Which types of cubic operator raise the lower bound

Example 1: nitrosyl fluoride, in 6-31G

Nitrosyl fluoride (FNO, SMILES O=NF). Its nuclei are fixed at these points, in Å:
O −0.271 −1.06 0
N 0.503 −0.224 0
F −0.15 1.117 0
We keep 18 electrons in 24 localized RHF/6-31G orbitals, and freeze 6 core electrons. Filled in Hartree–Fock: 1 = sp(O), 2 = p(O), 3 = σ(O–N), 4 = πz(O–N), 5 = sp(N), 6 = σ(N–F), 7 = s(F), 8 = p(F), 9 = pz(F). Empty: 10 = σ*(O–N), 11 = πz*(O–N), 12 = σ*(N–F). Outer (empty, and beyond the valence shells): 13–16 = s, px, py, pz on O; 17–20 = s, px, py, pz on N; 21–24 = s, px, py, pz on F.

H is the Hamiltonian in these orbitals, defined by its integrals rounded to doubles, and E₀ is its lowest singlet energy, in this finite basis and not the continuum. Energies are in millihartree, measured from the Hartree–Fock energy, rounded to −228.50999 hartree. Hartree–Fock means the solution that our iterations reach, which need not be the lowest. Bounds are proved, rounding errors included, and other numbers are only computed. The bounds are rounded outwards, and the windows between them come from the printed numbers, as do percentages. A solve can stop short of its optimum, usually by under 0.1 millihartree, so two solves of the same program can differ slightly.

A lower bound L comes from a semidefinite program that writes H − L as a sum of squares, plus terms that vanish at this electron number and spin. The P, Q and G conditions supply the squares O†O in which O is a sum of terms a_p a_q (P), of terms a†_p a†_q (Q), or of terms a†_p a_q and a constant (G). The T2′ condition supplies (C + u)†(C + u) + (C + v)(C + v)†, whose three-body parts cancel. Here C is a sum of cubic terms a†_p a_q a_r, and u and v are sums of single annihilators. We use the doublet part of T2′, in which C has spin ½ and is a sum of terms E_pq a_r, where E_pq = a†_p↑ a_q↑ + a†_p↓ a_q↓. The dual program minimizes the energy over one- and two-electron density matrices that give the vanishing terms a zero mean and no allowed square a negative one. No real state need have these relaxed density matrices. A square's mean is a quadratic form in its coefficients, so each condition says that this form's matrix has no negative eigenvalue. To write it, we normal-order the terms with respect to Hartree–Fock, and count distinct products of spin-orbital operators as orthonormal.

An upper bound comes from a trial state, for which we try two or more choices of orbitals and starting point, suggested by a rough solve with T2′, and keep the most promising. Apart from the bound, we compute the state's second-order perturbation correction, from a random sample of its terms if there are too many to sum.

A selected-CI trial state of about 500,000 determinants in localized orbitals gives E₀ ≤ −395.5, and second-order perturbation theory would lower its energy by 5.0. P, Q and G give E₀ ≥ −493.3, so the window between the bounds is 97.8 wide.

The whole T2′ matrix has rows for 24³ = 13824 index triples pqr. It gives E₀ ≥ −404.5, a window of 9.0. We now build it up by type, with u and v ranging over all orbitals. We sort the orbitals into classes: n = 1, 2, 5, 7–9 (filled, on one atom); f = 3, 4, 6 (other filled); e = 10–12 (empty valence); o = 13–24 (outer). A pattern such as o†no stands for the terms a†_p a_q a_r with p in o, one of q and r in n and the other in o, and ∗ is any orbital. Each round tries adding each of several patterns, and keeps the one that gains most. We stop after 11 rounds, or sooner if we have 94% of the whole matrix's gain or fewer than three candidates.

Before trying a change, we find the lowest and the fifth-lowest eigenvalue of the enlarged T2′ matrix at the present relaxed density matrices, in thousandths. A negative eigenvalue is a violation, and any above −0.05 is shown as 0.

We consider the patterns with at most one ∗ and, since their lowest eigenvalues all look small beside the whole matrix's gain, also those with two ∗. A round's candidates are those that hold under 45% of all triples and would add something, counting as one any that would add the same triples. If that makes 20 or more, we cut them down to those that would add at least 10% to our triples, or at least 2% of all triples. If there are more than twelve candidates, we make a quick estimate of the lowest eigenvalue with each, and try the seven with the lowest estimates, and four others at random.

Round 1. We try 11 of the 72 candidates.
pattern | new triples | lowest eigenvalue | fifth
n†e∗ | 810 | −4.3 | −1.6
f†fe | 54 | 0 | 0
e†o∗ | 1296 | −2.3 | −1.4
o†fo | 864 | −0.2 | 0
∗†oo | 3456 | −1.4 | −0.2
n†∗∗ | 3456 | −15.6 | −6.2
∗†n∗ | 6048 | −15.2 | −9.9
f†∗∗ | 1728 | −5.6 | −3.9
∗†f∗ | 3240 | −10.0 | −7.6
e†∗∗ | 1728 | −10.5 | −4.0
∗†e∗ | 3240 | −17.7 | −9.9
Gains (here and below, from the unrounded bounds), largest first: ∗†n∗ 34.4, ∗†e∗ 21.7, ∗†f∗ 13.8, n†∗∗ 8.5, e†∗∗ 3.9, f†∗∗ 2.6, n†e∗ 0.42, e†o∗ 0.22, ∗†oo 0.22, f†fe 0.00, o†fo 0.00.
We add ∗†n∗, which makes 6048 triples and gives E₀ ≥ −458.8, a window of 63.3.

Round 2, with ∗†n∗. We try 11 of the 29 candidates.
pattern | new triples | lowest eigenvalue | fifth
n†o∗ | 1728 | −2.2 | −1.2
f†f∗ | 297 | −10.4 | −3.2
e†f∗ | 297 | −12.5 | −3.6
e†oo | 432 | −0.3 | −0.1
o†eo | 864 | −3.3 | −1.1
o†o∗ | 3456 | −3.9 | −2.0
∗†fe | 432 | −11.6 | −4.7
f†∗∗ | 972 | −10.8 | −6.3
∗†f∗ | 2376 | −17.5 | −7.5
e†∗∗ | 972 | −14.1 | −4.7
∗†e∗ | 2376 | −15.3 | −10.3
Gains, largest first: ∗†f∗ 40.1, ∗†e∗ 37.1, f†∗∗ 21.1, e†∗∗ 19.1, e†f∗ 16.5, ∗†fe 16.1, f†f∗ 14.6, o†o∗ 10.9, n†o∗ 5.8, o†eo 4.8, e†oo 0.64.
We add ∗†f∗, which makes 8424 triples and gives E₀ ≥ −418.7, a window of 23.2.

Round 3, with ∗†n∗ and ∗†f∗. We try 11 of the 18 candidates.
pattern | new triples | lowest eigenvalue | fifth
n†eo | 432 | −0.4 | −0.2
n†e∗ | 486 | −2.7 | −0.5
o†eo | 864 | −2.0 | −1.0
o†e∗ | 972 | −2.6 | −1.2
o†o∗ | 2592 | −2.3 | −1.1
∗†eo | 1728 | −2.4 | −1.2
∗†oo | 3456 | −0.8 | −0.4
n†∗∗ | 1350 | −2.8 | −0.6
f†∗∗ | 675 | −1.5 | −0.6
e†∗∗ | 675 | −1.4 | −0.4
∗†e∗ | 1944 | −5.0 | −3.1
Gains, largest first: ∗†e∗ 11.9, ∗†eo 5.1, n†∗∗ 4.6, n†e∗ 3.9, o†e∗ 3.9, o†o∗ 3.8, o†eo 2.9, f†∗∗ 2.9, ∗†oo 2.6, e†∗∗ 1.8, n†eo 1.4.
We add ∗†e∗, which makes 10368 triples and gives E₀ ≥ −406.8, a window of 11.3.

So 75% of the triples gain 86.5 of the possible 88.8, or 97%.

Example 2: the nitronium ion with its O1–N and N–O3 bonds stretched to 1.50 Å, in 6-31G

The definitions and methods carry over from above, with every symbol now referring to this example.

The nitronium ion (NO₂⁺, SMILES O=[N+]=O, with its heavy atoms numbered from the left), with its O1–N and N–O3 bonds stretched from 1.09 to 1.50 Å. Its nuclei are fixed at these points, in Å:
O1 0 0 1.5
N 0 0 0
O3 0 0 −1.5
We keep 16 electrons in 24 localized RHF/6-31G orbitals, and freeze 6 core electrons. Filled in Hartree–Fock: 1 = s(O1), 2 = πx(O1–N), 3 = πy(O1–N), 4 = σ(O1–N–O3), 5 = s(N), 6 = πx(N–O3), 7 = πy(N–O3), 8 = s(O3). Empty: 9 = σ*(O1–N), 10 = πx*(O1–N–O3), 11 = πy*(O1–N–O3), 12 = σ*(N–O3). Outer (empty, and beyond the valence shells): 13–16 = s, px, py, pz on O1; 17–20 = s, px, py, pz on N; 21–24 = s, px, py, pz on O3.

Energies are in millihartree, measured from the Hartree–Fock energy, rounded to −203.23880 hartree.

A selected-CI trial state of about 500,000 determinants in natural orbitals gives E₀ ≤ −568.1, and second-order perturbation theory would lower its energy by 8.0. P, Q and G give E₀ ≥ −717.1, so the window between the bounds is 149.0 wide.

The whole T2′ matrix has rows for 24³ = 13824 index triples pqr. It gives E₀ ≥ −593.6, a window of 25.5. We now build it up by type, with u and v ranging over all orbitals. We sort the orbitals into classes: c = 10, 11 (most correlated, with an occupation in the trial state more than 0.3 from Hartree–Fock's); f = 1–8 (filled); e = 9, 12–24 (other empty). A pattern such as e†ce stands for the terms a†_p a_q a_r with p in e, one of q and r in c and the other in e. Each round tries adding each of several patterns, and keeps the one that gains most per new triple.

We consider the patterns with a class for every index. If there are more than twelve candidates, we make a quick estimate of the lowest eigenvalue with each, and try the seven with the lowest ratio of that to (new triples)^0.6, and four others at random.

Round 1. We try 11 of the 18 candidates.
pattern | new triples | lowest eigenvalue | fifth
c†cf | 64 | 0 | 0
f†cc | 32 | 0 | 0
f†cf | 256 | −2.9 | −0.8
f†ff | 512 | −8.2 | −1.8
f†fe | 1792 | −12.7 | −3.7
f†ee | 1568 | −2.9 | 0
e†cc | 56 | 0 | 0
e†ce | 784 | 0 | 0
e†ff | 896 | −1.8 | −0.5
e†fe | 3136 | −2.8 | −1.0
e†ee | 2744 | −0.3 | 0
Gains (here and below, from the unrounded bounds), largest first: f†fe 1.8, e†fe 1.2, e†ff 0.81, f†ee 0.46, f†ff 0.41, f†cf 0.02, e†ee 0.01, c†cf 0.00, f†cc 0.00, e†cc 0.00, e†ce 0.00.
We add f†fe, which makes 1792 triples and gives E₀ ≥ −715.3, a window of 147.2.

Round 2, with f†fe. We try 11 of the 17 candidates.
pattern | new triples | lowest eigenvalue | fifth
c†cf | 64 | −3.1 | −0.4
c†ff | 128 | −3.5 | −2.0
c†fe | 448 | −11.0 | −1.9
c†ee | 392 | −1.5 | −0.6
f†cc | 32 | −9.2 | −0.2
f†cf | 256 | −9.1 | −6.6
f†ce | 448 | −15.1 | −1.1
f†ff | 512 | −18.4 | −7.0
f†ee | 1568 | −9.4 | −2.6
e†cf | 448 | −1.9 | −0.6
e†fe | 3136 | −7.6 | −2.6
Gains, largest first: e†fe 7.3, f†ee 5.2, f†ff 5.1, f†ce 2.6, f†cf 2.4, c†fe 2.0, c†ff 0.65, f†cc 0.51, e†cf 0.37, c†cf 0.26, c†ee 0.21.
We add f†cc, which makes 1824 triples and gives E₀ ≥ −714.8, a window of 146.7.

Round 3, with f†fe and f†cc. We try 11 of the 16 candidates.
pattern | new triples | lowest eigenvalue | fifth
c†cf | 64 | −2.6 | −0.3
c†ce | 112 | −1.7 | −0.3
c†fe | 448 | −11.0 | −2.4
f†cf | 256 | −23.5 | −9.4
f†ce | 448 | −21.9 | −1.5
f†ff | 512 | −15.7 | −6.9
f†ee | 1568 | −12.9 | −2.4
e†cc | 56 | −3.0 | −0.1
e†cf | 448 | −2.0 | −0.5
e†ce | 784 | −1.2 | −0.8
e†ff | 896 | −7.4 | −3.0
Gains, largest first: f†ee 6.9, e†ff 5.9, f†ff 5.6, f†ce 5.3, f†cf 3.6, c†fe 3.1, e†cf 0.48, e†cc 0.46, e†ce 0.44, c†cf 0.30, c†ce 0.21.
We add f†cf, which makes 2080 triples and gives E₀ ≥ −711.2, a window of 143.1.

Round 4, with f†fe, f†cc and f†cf. We try 11 of the 15 candidates.
pattern | new triples | lowest eigenvalue | fifth
c†cc | 8 | −10.1 | −0.1
c†cf | 64 | −8.3 | −1.1
c†ff | 128 | −10.0 | −3.4
c†fe | 448 | −15.8 | −2.7
f†ce | 448 | −24.1 | −5.3
f†ff | 512 | −19.0 | −17.7
f†ee | 1568 | −13.1 | −3.1
e†cc | 56 | −8.6 | −0.2
e†ce | 784 | −4.7 | −2.0
e†fe | 3136 | −12.6 | −6.0
e†ee | 2744 | −7.0 | −3.2
Gains, largest first: e†fe 14.1, f†ff 10.5, f†ee 9.0, f†ce 7.8, e†ee 6.5, c†fe 5.5, e†ce 3.3, c†ff 2.1, c†cf 1.2, e†cc 1.1, c†cc 0.76.
We add c†cc, which makes 2088 triples and gives E₀ ≥ −710.4, a window of 142.3.

Round 5, with f†fe, f†cc, f†cf and c†cc. We try 11 of the 14 candidates.
pattern | new triples | lowest eigenvalue | fifth
c†cf | 64 | −8.0 | −1.9
c†ce | 112 | −3.5 | −0.7
c†ff | 128 | −15.7 | −3.2
c†fe | 448 | −15.8 | −2.7
f†ce | 448 | −24.5 | −5.3
f†ff | 512 | −18.9 | −16.0
f†ee | 1568 | −13.2 | −3.9
e†cc | 56 | −8.1 | −0.3
e†cf | 448 | −4.0 | −1.7
e†ff | 896 | −9.3 | −5.4
e†fe | 3136 | −12.9 | −6.1
Gains, largest first: e†fe 14.3, f†ff 11.0, e†ff 9.8, f†ee 9.2, f†ce 7.9, c†fe 5.3, c†ff 2.5, e†cf 1.7, c†cf 1.3, e†cc 1.1, c†ce 0.55.
We add f†ff, which makes 2600 triples and gives E₀ ≥ −699.4, a window of 131.3.

Round 6, with f†fe, f†cc, f†cf, c†cc and f†ff. We try 11 of the 13 candidates.
pattern | new triples | lowest eigenvalue | fifth
c†cf | 64 | −10.0 | −3.3
c†ce | 112 | −3.7 | −0.8
c†ff | 128 | −14.1 | −2.5
c†fe | 448 | −13.5 | −4.6
c†ee | 392 | −3.0 | −0.4
f†ce | 448 | −18.0 | −3.8
f†ee | 1568 | −11.5 | −6.1
e†cc | 56 | −7.5 | −0.3
e†cf | 448 | −5.1 | −2.4
e†ce | 784 | −5.5 | −2.2
e†ee | 2744 | −7.7 | −2.8
Gains, largest first: f†ee 12.4, e†ee 9.4, f†ce 8.6, c†fe 8.3, e†ce 3.4, c†ff 3.2, e†cf 2.5, c†cf 1.9, c†ee 1.3, c†ce 1.2, e†cc 1.2.
We add c†cf, which makes 2664 triples and gives E₀ ≥ −697.5, a window of 129.4.

Round 7, with f†fe, f†cc, f†cf, c†cc, f†ff and c†cf.
pattern | new triples | lowest eigenvalue | fifth
c†ce | 112 | −3.5 | −0.6
c†ff | 128 | −8.6 | −2.1
c†fe | 448 | −12.7 | −4.3
c†ee | 392 | −3.5 | −1.8
f†ce | 448 | −22.6 | −10.2
f†ee | 1568 | −11.7 | −5.6
e†cc | 56 | −11.6 | −0.3
e†cf | 448 | −4.3 | −2.1
e†ce | 784 | −5.8 | −2.9
e†ff | 896 | −6.6 | −3.6
e†fe | 3136 | −10.0 | −7.1
e†ee | 2744 | −7.3 | −2.8
Gains, largest first: e†fe 19.6, e†ff 12.7, f†ee 12.5, f†ce 10.9, e†ee 9.6, c†fe 8.5, e†ce 4.0, c†ff 3.0, e†cf 2.8, e†cc 1.5, c†ee 1.4, c†ce 1.1.
We add e†cc, which makes 2720 triples and gives E₀ ≥ −696.1, a window of 128.0.

Round 8, with f†fe, f†cc, f†cf, c†cc, f†ff, c†cf and e†cc.
pattern | new triples | lowest eigenvalue | fifth
c†ce | 112 | −5.8 | −0.7
c†ff | 128 | −8.6 | −2.1
c†fe | 448 | −12.4 | −3.5
c†ee | 392 | −3.3 | −1.0
f†ce | 448 | −21.9 | −10.0
f†ee | 1568 | −11.5 | −5.7
e†cf | 448 | −3.9 | −2.7
e†ce | 784 | −6.0 | −3.4
e†ff | 896 | −6.7 | −4.5
e†fe | 3136 | −10.4 | −7.2
e†ee | 2744 | −7.7 | −3.0
Gains, largest first: e†fe 20.1, e†ff 13.3, f†ee 12.6, f†ce 10.7, e†ee 9.9, c†fe 7.8, e†ce 4.5, c†ff 3.3, e†cf 3.1, c†ce 1.4, c†ee 1.4.
We add c†ff, which makes 2848 triples and gives E₀ ≥ −692.8, a window of 124.7.

Round 9, with f†fe, f†cc, f†cf, c†cc, f†ff, c†cf, e†cc and c†ff.
pattern | new triples | lowest eigenvalue | fifth
c†ce | 112 | −7.9 | −0.9
c†fe | 448 | −12.4 | −4.0
c†ee | 392 | −3.4 | −1.3
f†ce | 448 | −21.7 | −6.5
f†ee | 1568 | −10.6 | −6.4
e†cf | 448 | −4.4 | −2.3
e†ce | 784 | −6.3 | −2.6
e†ff | 896 | −12.8 | −4.3
e†fe | 3136 | −9.9 | −6.1
e†ee | 2744 | −8.7 | −3.0
Gains, largest first: e†fe 21.7, e†ff 17.5, f†ee 12.9, e†ee 11.5, f†ce 9.9, c†fe 8.2, e†ce 4.5, e†cf 3.5, c†ce 1.5, c†ee 1.5.
We add f†ce, which makes 3296 triples and gives E₀ ≥ −682.9, a window of 114.8.

Round 10, with f†fe, f†cc, f†cf, c†cc, f†ff, c†cf, e†cc, c†ff and f†ce.
pattern | new triples | lowest eigenvalue | fifth
c†ce | 112 | −9.0 | −0.8
c†fe | 448 | −6.2 | −3.8
c†ee | 392 | −4.8 | −0.9
f†ee | 1568 | −22.6 | −8.2
e†cf | 448 | −5.1 | −3.0
e†ce | 784 | −7.2 | −4.4
e†ff | 896 | −7.8 | −4.6
e†fe | 3136 | −11.0 | −7.7
e†ee | 2744 | −6.6 | −2.9
Gains, largest first: e†fe 23.2, f†ee 21.7, e†ff 16.6, e†ee 11.5, e†ce 5.6, c†fe 5.5, e†cf 3.7, c†ee 2.3, c†ce 1.8.
We add e†ff, which makes 4192 triples and gives E₀ ≥ −666.3, a window of 98.2.

Round 11, with f†fe, f†cc, f†cf, c†cc, f†ff, c†cf, e†cc, c†ff, f†ce and e†ff.
pattern | new triples | lowest eigenvalue | fifth
c†ce | 112 | −8.4 | −0.4
c†fe | 448 | −8.2 | −2.2
c†ee | 392 | −4.4 | −0.4
f†ee | 1568 | −16.1 | −4.5
e†cf | 448 | −6.8 | −4.5
e†ce | 784 | −6.0 | −3.9
e†fe | 3136 | −10.5 | −6.1
e†ee | 2744 | −7.9 | −2.7
Gains, largest first: e†fe 29.1, f†ee 17.5, e†cf 13.0, e†ee 11.6, c†fe 6.2, e†ce 5.4, c†ee 3.3, c†ce 2.0.
We add e†cf, which makes 4640 triples and gives E₀ ≥ −653.3, a window of 85.2.

So 34% of the triples gain 63.8 of the possible 123.5, or 52%.

Example 3: the nitrite ion, in cc-pVDZ

The definitions and methods carry over from above, with every symbol now referring to this example.

The nitrite ion (NO₂⁻, SMILES O=N[O-], with its heavy atoms numbered from the left). Its nuclei are fixed at these points, in Å:
O1 0 −1.086 0.201
N 0 0 −0.46
O3 0 1.086 0.201
We keep 18 electrons in 39 localized RHF/cc-pVDZ orbitals, and freeze 6 core electrons. Filled in Hartree–Fock: 1 = s(O1), 2 = p(O1), 3 = σ(O1–N), 4 = πx(O1–N), 5 = sp(N), 6 = σ(N–O3), 7 = πx(N–O3), 8 = s(O3), 9 = p(O3). Empty: 10 = σ*(O1–N), 11 = πx*(O1–N–O3), 12 = σ*(N–O3). Outer (empty, and beyond the valence shells): 13–21 = s, px, py, pz, dxy, dyz, dz², dxz, dx²−y² on O1; 22–30 = s, px, py, pz, dxy, dyz, dz², dxz, dx²−y² on N; 31–39 = s, px, py, pz, dxy, dyz, dz², dxz, dx²−y² on O3.

Energies are in millihartree, measured from the Hartree–Fock energy, rounded to −204.07335 hartree.

A selected-CI trial state of about 1 million determinants in localized orbitals gives E₀ ≤ −541.9, and second-order perturbation theory would lower its energy by 21.9. P, Q and G give E₀ ≥ −738.7, so the window between the bounds is 196.8 wide.

The whole T2′ matrix has rows for 39³ = 59319 index triples pqr. It gives E₀ ≥ −569.9, a window of 28.0. We now build it up by type, with u and v ranging over all orbitals. We sort the orbitals into classes: π = 4, 7 (filled π); Π = 11 (empty π); f = 1–3, 5, 6, 8, 9 (other filled); e = 10, 12–39 (other empty). A pattern such as e†πe stands for the terms a†_p a_q a_r with p in e, one of q and r in π and the other in e, and ∗ is any orbital. Each round tries adding each of several patterns, and keeps the one that gains most per new triple.

We consider the patterns with at most one ∗ and, since their lowest eigenvalues all look small beside the whole matrix's gain, also those with two ∗. If there are more than twelve candidates, we make a quick estimate of the lowest eigenvalue with each, and try the seven with the lowest ratio of that to (new triples)^0.6, and four others at random.

Round 1. We try 11 of the 70 candidates.
pattern | new triples | lowest eigenvalue | fifth
π†π∗ | 304 | 0 | 0
π†ΠΠ | 2 | 0 | 0
Π†πe | 116 | 0 | 0
f†πΠ | 28 | −2.0 | 0
f†πf | 196 | −1.6 | 0
f†Πf | 98 | −1.3 | 0
f†ff | 343 | −3.1 | −1.1
∗†πΠ | 156 | −2.2 | 0
∗†πf | 1092 | −1.7 | 0
f†∗∗ | 10647 | −20.6 | −12.5
∗†f∗ | 19383 | −23.6 | −12.4
Gains (here and below, from the unrounded bounds), largest first: ∗†f∗ 94.7, f†∗∗ 20.6, f†ff 0.05, f†πΠ 0.01, f†πf 0.01, f†Πf 0.01, ∗†πΠ 0.01, ∗†πf 0.01, π†π∗ 0.00, π†ΠΠ 0.00, Π†πe 0.00.
We add ∗†f∗, which makes 19383 triples and gives E₀ ≥ −644.0, a window of 102.1.

Round 2, with ∗†f∗. We try 11 of the 15 candidates.
pattern | new triples | lowest eigenvalue | fifth
π†e∗ | 2030 | −5.0 | −2.8
f†ee | 5887 | −2.2 | −1.0
e†π∗ | 3596 | −4.5 | −2.3
e†Πe | 1682 | −1.6 | −1.0
e†ee | 24389 | −4.1 | −2.0
∗†πe | 4524 | −5.7 | −3.6
∗†Πe | 2262 | −2.3 | −1.5
π†∗∗ | 2048 | −12.1 | −5.0
∗†π∗ | 4836 | −15.7 | −9.9
∗†Π∗ | 2457 | −8.8 | −5.5
f†∗∗ | 7168 | −7.0 | −3.1
Gains, largest first: ∗†π∗ 50.5, e†π∗ 32.7, e†ee 23.3, ∗†Π∗ 20.4, ∗†πe 17.6, f†∗∗ 16.8, π†∗∗ 11.5, ∗†Πe 9.7, π†e∗ 7.5, f†ee 7.1, e†Πe 4.5.
We add ∗†π∗, which makes 24219 triples and gives E₀ ≥ −593.5, a window of 51.6.

Round 3, with ∗†f∗ and ∗†π∗.
pattern | new triples | lowest eigenvalue | fifth
π†ee | 1682 | −0.2 | −0.1
π†e∗ | 1798 | −0.7 | −0.2
f†ee | 5887 | −1.7 | −0.5
f†e∗ | 6293 | −2.2 | −0.9
e†Πe | 1682 | −1.9 | −1.1
e†Π∗ | 1711 | −2.0 | −1.5
e†ee | 24389 | −2.3 | −1.3
∗†Πe | 2262 | −2.3 | −1.3
π†∗∗ | 1800 | −1.2 | −0.3
∗†Π∗ | 2301 | −4.2 | −1.9
f†∗∗ | 6300 | −2.9 | −1.0
Gains, largest first: ∗†Π∗ 9.7, f†∗∗ 8.5, f†e∗ 8.0, e†ee 6.8, ∗†Πe 6.8, f†ee 5.3, e†Π∗ 4.5, e†Πe 3.7, π†∗∗ 2.9, π†e∗ 2.3, π†ee 0.88.
We add ∗†Π∗, which makes 26520 triples and gives E₀ ≥ −583.7, a window of 41.8.

Round 4, with ∗†f∗, ∗†π∗ and ∗†Π∗.
pattern | new triples | lowest eigenvalue | fifth
π†ee | 1682 | −0.2 | −0.1
Π†ee | 841 | 0 | 0
f†ee | 5887 | −2.1 | −0.9
e†ee | 24389 | −1.8 | −0.9
Gains, largest first: f†ee 6.8, e†ee 4.1, π†ee 0.95, Π†ee 0.15.
We add f†ee, which makes 32407 triples and gives E₀ ≥ −576.9, a window of 35.0.

So 55% of the triples gain 161.8 of the possible 168.8, or 96%.

Example 4: the molecule FNSi (SMILES N#[Si]F), in 6-31G

The definitions and methods carry over from above, with every symbol now referring to this example.

The molecule FNSi (SMILES N#[Si]F). Its nuclei are fixed at these points, in Å:
N 0 0 1.663
Si 0 0 0.11
F 0 0 −1.465
We keep 16 electrons in 24 localized RHF/6-31G orbitals, and freeze 14 core electrons. Filled in Hartree–Fock: 1 = s(N), 2 = σ(N–Si), 3 = πx(N–Si), 4 = πy(N–Si), 5 = σ(Si–F), 6 = sp(F), 7 = px(F), 8 = py(F). Empty: 9 = σ*(N–Si), 10 = πx*(N–Si), 11 = πy*(N–Si), 12 = σ*(Si–F). Outer (empty, and beyond the valence shells): 13–16 = s, px, py, pz on N; 17–20 = s, px, py, pz on Si; 21–24 = s, px, py, pz on F.

Energies are in millihartree, measured from the Hartree–Fock energy, rounded to −442.57047 hartree.

A selected-CI trial state of about 1 million determinants in natural orbitals gives E₀ ≤ −349.5, and second-order perturbation theory would lower its energy by 2.3. P, Q and G give E₀ ≥ −421.2, so the window between the bounds is 71.7 wide.

The whole T2′ matrix has rows for 24³ = 13824 index triples pqr. It gives E₀ ≥ −355.4, a window of 5.9. We now build it up by type, with u and v ranging over all orbitals. We sort the orbitals into classes: π = 3, 4 (filled π); Π = 10, 11 (empty π); f = 1, 2, 5–8 (other filled); e = 9, 12 (other empty valence); o = 13–24 (outer). A pattern such as o†πo stands for the terms a†_p a_q a_r with p in o, one of q and r in π and the other in o, and ∗ is any orbital. Each round tries adding each of several patterns, and keeps the one that gains most.

We consider the patterns with at most one ∗ and, since their lowest eigenvalues all look small beside the whole matrix's gain, also those with two ∗. If there are more than twelve candidates, we make a quick estimate of the lowest eigenvalue with each, and try the seven with the lowest estimates, and four others at random.

Round 1. We try 11 of the 123 candidates.
pattern | new triples | lowest eigenvalue | fifth
π†oo | 288 | 0 | 0
Π†Πf | 48 | 0 | 0
f†π∗ | 552 | −0.6 | 0
f†Πo | 288 | 0 | 0
π†∗∗ | 1152 | −6.8 | −5.5
∗†π∗ | 2208 | −12.8 | −8.5
Π†∗∗ | 1152 | −7.0 | −1.7
∗†Π∗ | 2208 | −12.1 | −8.3
f†∗∗ | 3456 | −13.2 | −7.1
∗†f∗ | 6048 | −14.7 | −10.7
∗†e∗ | 2208 | −9.8 | −4.2
Gains (here and below, from the unrounded bounds), largest first: ∗†f∗ 30.3, f†∗∗ 10.0, ∗†π∗ 5.0, ∗†e∗ 4.0, ∗†Π∗ 3.9, π†∗∗ 0.77, Π†∗∗ 0.50, π†oo 0.00, Π†Πf 0.00, f†π∗ 0.00, f†Πo 0.00.
We add ∗†f∗, which makes 6048 triples and gives E₀ ≥ −390.9, a window of 41.4.

Round 2, with ∗†f∗. We try 11 of the 33 candidates.
pattern | new triples | lowest eigenvalue | fifth
f†Πo | 288 | −0.8 | −0.4
f†Π∗ | 408 | −9.6 | −3.4
f†eo | 288 | −0.7 | −0.4
f†o∗ | 1728 | −2.2 | −1.3
o†oo | 1728 | −1.6 | −0.4
π†∗∗ | 648 | −12.8 | −2.7
∗†π∗ | 1632 | −20.4 | −8.3
Π†∗∗ | 648 | −15.8 | −4.5
∗†Π∗ | 1632 | −16.7 | −9.5
f†∗∗ | 1944 | −12.4 | −5.7
∗†e∗ | 1632 | −8.5 | −5.9
Gains, largest first: ∗†π∗ 23.0, ∗†Π∗ 16.3, ∗†e∗ 13.4, f†∗∗ 10.6, Π†∗∗ 8.3, π†∗∗ 7.8, f†Π∗ 5.2, f†o∗ 3.9, o†oo 2.2, f†eo 1.2, f†Πo 0.89.
We add ∗†π∗, which makes 7680 triples and gives E₀ ≥ −367.9, a window of 18.4.

Round 3, with ∗†f∗ and ∗†π∗. We try 11 of the 27 candidates.
pattern | new triples | lowest eigenvalue | fifth
Π†oo | 288 | −0.1 | 0
f†eo | 288 | −0.5 | −0.1
f†e∗ | 360 | −2.6 | −0.5
o†e∗ | 720 | −2.8 | −1.1
o†o∗ | 2880 | −2.5 | −1.3
∗†eo | 1152 | −2.3 | −0.7
π†∗∗ | 512 | −1.3 | −0.3
Π†∗∗ | 512 | −2.1 | −0.2
∗†Π∗ | 1440 | −3.7 | −2.6
f†∗∗ | 1536 | −3.8 | −1.3
∗†e∗ | 1440 | −4.6 | −2.9
Gains, largest first: ∗†e∗ 7.0, ∗†Π∗ 6.7, f†∗∗ 5.1, o†o∗ 3.9, ∗†eo 3.3, o†e∗ 3.1, f†e∗ 2.6, π†∗∗ 1.5, Π†∗∗ 1.3, f†eo 0.80, Π†oo 0.20.
We add ∗†e∗, which makes 9120 triples and gives E₀ ≥ −360.9, a window of 11.4.

Round 4, with ∗†f∗, ∗†π∗ and ∗†e∗. We try 11 of the 21 candidates.
pattern | new triples | lowest eigenvalue | fifth
π†o∗ | 384 | −0.2 | −0.1
Π†o∗ | 384 | −0.2 | −0.1
f†Π∗ | 312 | −2.0 | −0.1
o†Π∗ | 624 | −1.1 | −0.4
o†o∗ | 2304 | −0.7 | −0.4
∗†Πo | 1152 | −0.7 | −0.4
∗†oo | 3456 | −0.6 | −0.4
π†∗∗ | 392 | −0.6 | −0.2
Π†∗∗ | 392 | −0.5 | −0.1
∗†Π∗ | 1248 | −2.2 | −1.4
f†∗∗ | 1176 | −2.2 | −0.4
Gains, largest first: ∗†Π∗ 3.8, f†∗∗ 2.4, ∗†Πo 1.7, ∗†oo 1.7, f†Π∗ 1.6, o†o∗ 1.5, o†Π∗ 1.1, π†∗∗ 0.77, Π†∗∗ 0.54, Π†o∗ 0.51, π†o∗ 0.29.
We add ∗†Π∗, which makes 10368 triples and gives E₀ ≥ −357.1, a window of 7.6.

So 75% of the triples gain 64.1 of the possible 65.8, or 97%.